Choosing N-representability conditions beyond P, Q and G: 10 electrons in 8 orbitals of the anion C[CH-]N=O

The anion C₂H₄NO⁻ (SMILES C[CH-]N=O, with its heavy atoms numbered from the left). Bond lengths in Å: C1–C2 1.51; C2–N 1.28; C2–H8 1.09. We keep 10 electrons in 8 localized RHF/6-31G* orbitals, and freeze the other 22. Filled in the mean field: 1 = σ(C1–C2), 2 = σ(C2–H8), 3 = sp(N), 4 = π(C2–N), 5 = p(O). Empty: 6 = π*(C2–N), 7 = σ*(C1–C2), 8 = σ*(C2–H8).

H = Σ h_pq E_pq + ½ Σ (pq|rs)(E_pq E_rs − δ_qr E_ps), where E_pq = a_p†a_q + b_p†b_q, and a and b annihilate up and down electrons. Our bounds are for this finite model, defined by these rounded integrals, with h_pq = h_qp, (pq|rs) = (qp|rs) = (rs|pq) and all others zero. Repulsion integrals under 15 were replaced by their mean field. All energies are in millihartree.
h11 = −3692, h22 = −3646, h33 = −3657, h44 = −3618, h55 = −2938, h66 = −3358, h77 = −2805, h88 = −2827, h12 = −146, h13 = 54, h17 = 464, h18 = −53, h23 = −38, h27 = 33, h28 = −470, h37 = −2, h38 = 6, h45 = −95, h46 = 53, h56 = 273, h78 = −44
(11|11) = 704, (11|22) = 388, (11|33) = 248, (11|44) = 386, (11|55) = 221, (11|66) = 356, (11|77) = 636, (11|88) = 411, (22|22) = 691, (22|33) = 279, (22|44) = 392, (22|55) = 195, (22|66) = 359, (22|77) = 405, (22|88) = 640, (33|33) = 768, (33|44) = 433, (33|55) = 339, (33|66) = 513, (33|77) = 271, (33|88) = 287, (44|44) = 488, (44|55) = 292, (44|66) = 478, (44|77) = 397, (44|88) = 405, (55|55) = 669, (55|66) = 374, (55|77) = 222, (55|88) = 207, (66|66) = 526, (66|77) = 370, (66|88) = 373, (77|77) = 627, (77|88) = 431, (88|88) = 644
(14|14) = 21, (16|16) = 16, (17|17) = 149, (18|18) = 19, (24|24) = 21, (26|26) = 18, (27|27) = 19, (28|28) = 156, (34|34) = 26, (36|36) = 48, (46|46) = 136, (47|47) = 15, (48|48) = 15, (56|56) = 68, (67|67) = 16, (68|68) = 15, (78|78) = 25
(11|12) = 15, (11|27) = −34, (11|28) = 94, (11|37) = 33, (11|45) = −25, (11|46) = 98, (11|56) = −42, (22|12) = 16, (22|17) = −91, (22|18) = 34, (22|38) = 15, (22|45) = −27, (22|46) = 94, (22|56) = −53, (33|17) = −44, (33|27) = 17, (33|28) = 36, (33|37) = −64, (33|38) = −35, (33|45) = 48, (33|46) = −149, (33|56) = −60, (33|78) = 28, (44|17) = −83, (44|28) = 83, (44|56) = −62, (44|78) = 23, (55|17) = −21, (55|28) = 29, (55|46) = −67, (55|56) = 120, (66|17) = −76, (66|28) = 77, (66|37) = −22, (66|45) = 22, (66|46) = −60, (66|56) = −47, (66|78) = 21, (77|17) = −17, (77|27) = −25, (77|28) = 104, (77|37) = 30, (77|45) = −24, (77|46) = 93, (77|56) = −46, (88|17) = −104, (88|18) = 24, (88|38) = 17, (88|45) = −25, (88|46) = 94, (88|56) = −53
(12|28) = 15, (14|16) = 18, (14|47) = −15, (14|67) = −16, (16|67) = −15, (17|28) = −41, (17|46) = −33, (17|56) = 17, (18|78) = −18, (24|26) = 19, (24|48) = 15, (24|68) = 15, (27|78) = 16, (28|46) = 34, (34|36) = −33, (37|46) = 27, (45|46) = −41

How cheaply can we bound the energy E of the lowest singlet to within 0.7? The variational 2-RDM (two-electron reduced density matrix) lower bound, or bootstrap, is a semidefinite program. Its unknowns are the one- and two-body moments (expectation values), and it minimizes ⟨H⟩ under conditions that the true state meets. The moments that it finds, the minimizer, need not be those of any state. They can be taken real, and averaged over spin rotations and the changes of orbitals' signs that leave H unchanged. We start with the sum rules ⟨N⟩ = 10, ⟨E_pq N⟩ = 10⟨E_pq⟩ and ⟨S²⟩ = 0, and with ⟨O†O⟩ ≥ 0 for every O that removes two electrons (the P condition), adds two (Q) or moves one (G). At each step we try further conditions, going on to larger ones, up to a limit, if none gains much. We shortlist them by their results, and from that list keep the cheapest that meets the target, or else the cheapest that gains at least two thirds as much as the best.

For orbital 1, say, α1 = a1†a1, β1 = b1†b1, α1′ = 1 − α1, n1 = E11, m1 = 2 − n1, S1 is its spin, and z1, s1 and d1 project on zero, single and double occupation. A configuration lists the number of electrons in each orbital. The upper bound comes from a truncated configuration-interaction (CI) trial state, here multireference CISD (up to two electrons moved from 22222000, 22202200 or 20222002), at −19288.89. Its main configurations, with their weights rounded down, are 22222000 95.0%, 22202200 2.5%, 20222002 0.68%, 02222020 0.55%, 22220200 0.29%, 22022200 0.15%. We build several such states with the help of full CI, which is affordable here, and pick one with a small error. Full CI also guides the search, by showing how much is left to gain. Numbers are computed in floating point unless they are called proved. Proved bounds are rounded outwards. Unproved energies and gains can be off by 1 in their last digit, as we round them so that they add up. Working uses the printed numbers, an expectation value given without working uses the unrounded moments, and a 0 may be a small number rounded.

Step 1. P, Q and G give −19292.78, which leaves a gap of 3.89. We show a few of the moments, rounded, in units of 10⁻⁵. We mostly pick ones that differ a lot from the trial state's, or that a test below depends on.
moment | meaning | trial state | minimizer
z1 | σ(C1–C2) empty | 592 | 710
z4 | π(C2–N) empty | 2570 | 2674
m1n6 | holes in σ(C1–C2) times electrons in π*(C2–N) | 242 | 1479
n6n7 | electrons in π*(C2–N) times electrons in σ*(C1–C2) | 347 | 1678
S1·S3 | spin correlation of σ(C1–C2) and sp(N) | −2 | 92
S4·S6 | spin correlation of π(C2–N) and π*(C2–N) | −313 | −402
E73E64 | electrons from sp(N) to σ*(C1–C2) and from π(C2–N) to π*(C2–N) | −6880 | −9938
Against the trial state, the minimizer changes the terms of H that move no electrons by +6.8. Among the others, it saves most on moving two electrons from sp(N) and π(C2–N) to π*(C2–N) and σ*(C1–C2) (−1.7), then a pair from σ(C1–C2) to σ*(C1–C2) (−1.0), then an electron from π(C2–N) to π*(C2–N) (−0.9).
With K = n6 + n7 + n8 electrons excited, ⟨K(K − 1)⟩/⟨K⟩ would be 1 for double excitations alone. It is 1.03 in the trial state and 1.60 in the minimizer, whose excitations come in larger bunches.

To find the numbered tests, we scan thousands of simple inequalities at the minimizer, and pick a few that it breaks, favouring short ones with a large estimated gain.

(1) The spin of sp(N) can couple to σ(C1–C2) only while that holds one electron, and S1·S3 is −¾ in a singlet and ¼ in a triplet. So S1·S3 ≤ ¼ s1.
⟨¼ s1 − S1·S3⟩ = ¼(201) − 92 ≈ −42, which is impossible. The trial state gives 66. Mixing in 42/108 ≈ 39% of the trial state would repair it, so alone it can close at most that much of the gap.

(2) An odd number of electrons in π*(C2–N) leaves a net spin. With Y = n6 − 1 and T = 2 S4 + 2 S5 + S6, Y + 2Tz is odd, so its square is at least 1, and averaging over rotations gives 3Y² + 4T² ≥ 3.
⟨Y²⟩ = ⟨1 − n6 + 2 d6⟩ = 100000 − 7219 + 2(3239) = 99259
⟨T²⟩ = ⟨3 s4 + 3 s5 + ¾ s6 + 8 S4·S5 + 4 S4·S6 + 4 S5·S6⟩ = 3(579) + 3(128) + ¾(740) + 8(−75) + 4(−402) + 4(−36) = 324
⟨3Y² + 4T² − 3⟩ = 3(99259) + 4(324) − 300000 = −927, which is impossible. The trial state gives 134.

Erdahl's T1 condition is ⟨O†O + OO†⟩ ≥ 0 for any sum O of products of three annihilators. The three-body terms cancel. T2 is like T1, but for products of a creator followed by two annihilators. Braces limit O to some orbitals. Three sets in braces give the orbitals for each of O's three factors. We can ask that a few orbitals have a positive reduced density matrix, with only the electron numbers and spins that the other orbitals can complete. Its higher moments are new unknowns, shared with any other condition on those orbitals.
A condition's cost is its number of Lagrange multipliers: one for an equation or inequality, and r(r + 1)/2 for each spin block with r rows, which makes 6304 for P, Q and G. Its least eigenvalue is that of its matrix at the current minimizer, in the moments' units, with a row for each distinct product of operators. Its gain is the rise in the bound when we add it and solve again. A density matrix has a row for each allowed state. Higher moments are chosen to make the least eigenvalue as large as possible, even where kept conditions share them.
To search for good orbitals for a type of condition, we estimate the gains of many choices, solve with up to three of the most promising, and list the best. Other candidates may just take the orbitals of a numbered test. In all we solve with 12 conditions, and list 8.
condition | cost | least eigenvalue | gain
(1) alone | 1 | – | 0.01
(2) alone | 1 | – | 0.02
(1) for every choice of orbitals | 56 | – | 0.01
density matrix of {4,5,6} | 105 | −2.1 | 0.03
density matrix of {1,7,8} | 105 | −14 | 0.31
T2 on {1,3,7} | 423 | −160 | 0.15
T1 on {1,2,8}{2,4,7}{4,7,8} | 583 | −155 | 0.60
T2 on {1,2,7,8}†{1,2}{7,8} | 664 | −209 | 0.39
We keep T1 on {1,2,8}{2,4,7}{4,7,8}, and the gap falls to 3.29.

Step 2. The unit is now 10⁻⁴.
moment | meaning | trial state | minimizer
d7 | σ*(C1–C2) doubly occupied | 60 | 69
m1m3 | holes in σ(C1–C2) times holes in sp(N) | 0 | 77
m4n6 | holes in π(C2–N) times electrons in π*(C2–N) | 1079 | 1127
n6n8 | electrons in π*(C2–N) times electrons in σ*(C2–H8) | 23 | 163
E73E64 | electrons from sp(N) to σ*(C1–C2) and from π(C2–N) to π*(C2–N) | −688 | −1026
⟨K(K − 1)⟩/⟨K⟩ is 1.59, against 1.03 in the trial state.

(3) An odd number of electrons in π(C2–N) and π*(C2–N) leaves a net spin. With Y = m4 − n6 + 1 and T = S4 + 2 S5 + S6, Y + 2Tz is odd, so 3Y² + 4T² ≥ 3.
⟨Y²⟩ = ⟨1 + 3 m4 − n6 + 2 z4 + 2 d6 − 2 m4n6⟩ = 9974
⟨T²⟩ = ⟨¾ s4 + 3 s5 + ¾ s6 + 4 S4·S5 + 2 S4·S6 + 4 S5·S6⟩ = 10
⟨3Y² + 4T² − 3⟩ = 3(9974) + 4(10) − 30000 = −38, which is impossible. The trial state gives 27.2.

(4) This tests the amplitude for moving an electron from σ(C1–C2) to sp(N) with the T2 operators u = b7†a1a7 and v = b7†a3a7, writing (u,v) for ⟨u†v + vu†⟩.
(u,u) = ⟨α1α7β7′ + α1′α7′β7⟩ = ⟨½ n7 − d7 + ⅔ S1·S7⟩ = ½(173) − 69 + ⅔(−17) ≈ 6.2
(v,v) = ⟨α3α7β7′ + α3′α7′β7⟩ = ⟨½ n7 − d7 + ⅔ S3·S7⟩ = ½(173) − 69 + ⅔(−19) ≈ 4.8
(u,v) = ⟨a3†a1α7 − a3†a1β7⟩ = ⟨−⅙ E31n7 − ⅓ E71E37⟩ = −⅙(−4) − ⅓(−26) ≈ 9.3
For O = u − v, (O,O) = 6.2 + 4.8 − 2(9.3) = −7.6, which is impossible. The trial state gives 7.9. So alone it can close at most 7.6/15.5 ≈ 49% of the gap.

(5) This tests the amplitude for moving two electrons from sp(N) and π(C2–N) to π*(C2–N) and σ*(C1–C2) with the T2 operators u = E31a7, v = E37a1 and w = E64a1.
(u,u) = ⟨m1 − ½ m1m3 − ½ m1n7 + ½ m3n7 − 2 S1·S3⟩ = 160 − ½(77) − ½(294) + ½(87) − 2(8) = 2
(v,v) = ⟨m1 − ½ m1m3 − ½ m1n7 + ½ m3n7 − 2 S3·S7⟩ = 160 − ½(77) − ½(294) + ½(87) − 2(−19) = 56
(w,w) = ⟨2 − m1 − m4 − n6 + ½ m1m4 + ½ m1n6 + ½ m4n6 − 2 S4·S6⟩ = 20000 − 160 − 591 − 721 + ½(56) + ½(140) + ½(1127) − 2(−41) = 19271.5
(u,v) = ⟨−½ m1 + ¼ m1m3 + ¼ m1n7 − ¼ m3n7 + S1·S3 − S1·S7 + S3·S7⟩ = −½(160) + ¼(77) + ¼(294) − ¼(87) + 8 − (−17) + (−19) = −3
(u,w) = ⟨−½ E73E64⟩ = −½(−1026) = 513
(v,w) = ⟨E73E64⟩ = −1026
For O = 18u − 11v − w, (O,O) = 324(2) + 121(56) + 19271.5 − 396(−3) − 36(513) + 22(−1026) = −13156.5, which is impossible. The trial state gives 6034.

T2′ extends T2 by letting each of its two squares add its own single annihilators, on any of the same orbitals, to O.
We solve with 22 conditions, and list 12. From a long list like this one we also drop some at random, but never the best of all.
condition | cost | least eigenvalue | gain
(4) alone | 1 | – | 0.05
(5) with any coefficients | 6 | −30 | 0.13
T2 on {3,6}†{1}{4,7} | 46 | −10 | 0.17
T2 on {1,3,7}†{7}{1,3} | 99 | −7.9 | 0.09
density matrix of {1,3,7} | 105 | −1.9 | 0.32
density matrix of {4,5,6} | 105 | −0.19 | 0.05
(3) for every choice of orbitals | 168 | – | 0.03
(4) for every choice of orbitals | 168 | – | 0.05
T2′ on {1,3,6}†{1,6}{4,7} | 673 | −14 | 0.41
T1 on {1,3,4,6,7} | 875 | −12 | 0.30
density matrix of {1,2,3,7} | 902 | −0.59 | 0.69
T2′ on {1,3,4,6,7}†{1}{1,3,4,6,7} | 1750 | −18 | 0.64
We keep the density matrix of {1,2,3,7}, and the gap falls to 2.60.

Step 3.
moment | meaning | trial state | minimizer
m2m4 | holes in σ(C2–H8) times holes in π(C2–N) | 21 | 73
m2n6 | holes in σ(C2–H8) times electrons in π*(C2–N) | 26 | 179
n6n8 | electrons in π*(C2–N) times electrons in σ*(C2–H8) | 23 | 173
E42E86 | electrons from σ(C2–H8) to π(C2–N) and from π*(C2–N) to σ*(C2–H8) | −115 | −207
E73E64 | electrons from sp(N) to σ*(C1–C2) and from π(C2–N) to π*(C2–N) | −688 | −866
⟨K(K − 1)⟩/⟨K⟩ is 1.56, against 1.03 in the trial state.

(6) This tests the amplitude for moving two electrons from σ(C2–H8) and π*(C2–N) to π(C2–N) and σ*(C2–H8) with the T2 operators u = E42a8, v = E68a8, w = E24a8 and x = E86a8.
(u,u) = ⟨m2 − ½ m2m4 − ½ m2n8 + ½ m4n8 − 2 S2·S4⟩ = 25
(v,v) = ⟨½ n6 + d8 − ½ n6n8⟩ = 348
(w,w) = ⟨m4 − ½ m2m4 + ½ m2n8 − ½ m4n8 − 2 S2·S4⟩ = 677
(x,x) = ⟨n8 − d8 − 2 S6·S8⟩ = 117
(u,v) = ⟨½ E42E86⟩ = −103
(u,w) = ⟨E42²⟩ = 80
(u,x) = ⟨E24E86⟩ = −15
(v,w) = ⟨½ E24E86⟩ = −8
(v,x) = ⟨½ E86²⟩ = 36
(w,x) = ⟨E42E86⟩ = −207
For O = 6u + 2v − w − x, (O,O) = 36(25) + 4(348) + 677 + 117 + 24(−103) − 12(80) − 12(−15) − 4(−8) − 4(36) + 2(−207) = −692, which is impossible. The trial state gives 1005.

Doublet or quartet limits O to that spin. Three-positivity is ⟨O†O⟩ ≥ 0 for every O with terms of degree one and three, with the three-body moments as new unknowns. A triangle inequality says that the probabilities of an occupation pattern on three spin orbitals and of its opposite have a nonnegative sum.
We solve with 24 conditions, and list 12.
condition | cost | least eigenvalue | gain
(6) with any coefficients | 10 | −17 | 0.05
T2 on {1,6,7} | 423 | −11 | 0.08
density matrix of {1,4,6,7} | 902 | −0.53 | 0.44
three-positivity on {1,6,7} | 1094 | −7.5 | 0.12
all triangle inequalities | 1120 | −4.6 | 0.02
T2 on {2,4,5}†{2,4,6}{5,6,8} | 1626 | −13 | 0.23
T2′ on {1,3,4,6}†{1,4}{4,6,7} | 1695 | −16 | 0.31
T2′ on {1,3,4,6,7}†{1}{1,3,4,6,7} | 1750 | −17 | 0.32
T1 on {1,3,4,5,6,7} | 2695 | −17 | 0.32
T1 on {1,3,4,5,6,7,8} | 6958 | −21 | 0.45
T2′ on {1,2,4,6}†{6,7,8}{1,2,4,5} | 7281 | −19 | 0.56
quartet T2 on {1,2,3,4,5,6,7}†{1,4,5,6,7,8}{2,4,5,6,7,8} | 10878 | −23 | 1.00
We keep quartet T2 on {1,2,3,4,5,6,7}†{1,4,5,6,7,8}{2,4,5,6,7,8}, and the gap falls to 1.60.

Step 4.
moment | meaning | trial state | minimizer
m2n6 | holes in σ(C2–H8) times electrons in π*(C2–N) | 26 | 93
n6n7 | electrons in π*(C2–N) times electrons in σ*(C1–C2) | 35 | 102
n6n8 | electrons in π*(C2–N) times electrons in σ*(C2–H8) | 23 | 96
E71² | a pair from σ(C1–C2) to σ*(C1–C2) | −1511 | −1553
E73E64 | electrons from sp(N) to σ*(C1–C2) and from π(C2–N) to π*(C2–N) | −688 | −845
Against the trial state, the minimizer changes the terms of H that move no electrons by +3.71. Among the others, it saves most on moving two electrons from sp(N) and π(C2–N) to π*(C2–N) and σ*(C1–C2) (−0.85), then a pair from σ(C1–C2) to σ*(C1–C2) (−0.62), then two electrons from σ(C2–H8) and π(C2–N) to π*(C2–N) and σ*(C2–H8) (−0.57).
⟨K(K − 1)⟩/⟨K⟩ is 1.31, against 1.03 in the trial state.

We solve with 11 conditions, and list 9.
condition | cost | least eigenvalue | gain
density matrix of {1,2,4,8} | 902 | −0.06 | 0.11
all triangle inequalities | 1120 | 0.79 | 0.00
density matrices of {1,2,3,8} and {1,2,4,8} | 1804 | −0.06 | 0.17
T1 on {1,2,7,8}{1,4,6,7,8}{2,4,6,7,8} | 2556 | −1.7 | 0.07
T2 on {1,3,4,6,7} | 9150 | −5.4 | 0.13
T2′ on {1,3,4,6,7}†{3,4,6,7}{1,3,4,6,7} | 9790 | −6.4 | 0.14
all of T1 | 15792 | −5.5 | 0.22
quartet T2 | 25200 | −5.0 | 0.33
T2 on {1,3,4,5,6,7} | 27531 | −7.4 | 0.24
We keep all of T1, and the gap falls to 1.38.

Step 5.
moment | meaning | trial state | minimizer
m1n6 | holes in σ(C1–C2) times electrons in π*(C2–N) | 24 | 72
n6n7 | electrons in π*(C2–N) times electrons in σ*(C1–C2) | 35 | 86
n6n8 | electrons in π*(C2–N) times electrons in σ*(C2–H8) | 23 | 62
E71² | a pair from σ(C1–C2) to σ*(C1–C2) | −1511 | −1556
E82E64 | electrons from σ(C2–H8) to σ*(C2–H8) and from π(C2–N) to π*(C2–N) | −652 | −744
⟨K(K − 1)⟩/⟨K⟩ is 1.22, against 1.03 in the trial state.

condition | cost | least eigenvalue | gain
T2 on {1,3,4,6,7} | 9150 | −2.9 | 0.09
T2 on {1,2,3,4,6,7,8}†{1,2,3,4,6,8}{1,3,4,6,7,8} | 65163 | −9.2 | 0.38
We keep T2 on {1,2,3,4,6,7,8}†{1,2,3,4,6,8}{1,3,4,6,7,8}, and the gap falls to 1.00.

In one more step we solve with 4 conditions, but the one that we would keep narrows the gap by only 5%. We stop without it.

These five additions cost 93318, and fall short of the target. Leaving out each addition in turn would lose 0.00, 0.01, 0.03, 0.07 and 0.38. For comparison, P, Q and G would leave 1.76 with all of T1 at a cost of 15792, or 0.45 with all of T2′ at a cost of 164856.

For the conditions that we kept, the Lagrange multipliers write H as a constant plus terms with nonnegative expectation values (a sum-of-squares certificate, too long to print). Rounding them and the trial state, checking in exact arithmetic and rounding the result outwards proves −19289.90 ≤ E ≤ −19288.89.
Evaluating the certificate in the trial state shows where the remaining gap is, rounded so as to add up: 0.02 in P, 0.15 in Q, 0.42 in G, 0.02 in the density matrix of {1,2,3,7}, 0.04 in quartet T2 on {1,2,3,4,5,6,7}†{1,4,5,6,7,8}{2,4,5,6,7,8}, 0.06 in all of T1 and 0.29 in T2 on {1,2,3,4,6,7,8}†{1,2,3,4,6,8}{1,3,4,6,7,8}. The other condition has under 0.01. Full CI gives −19289.24, so 0.35 of the gap is the trial state's own error.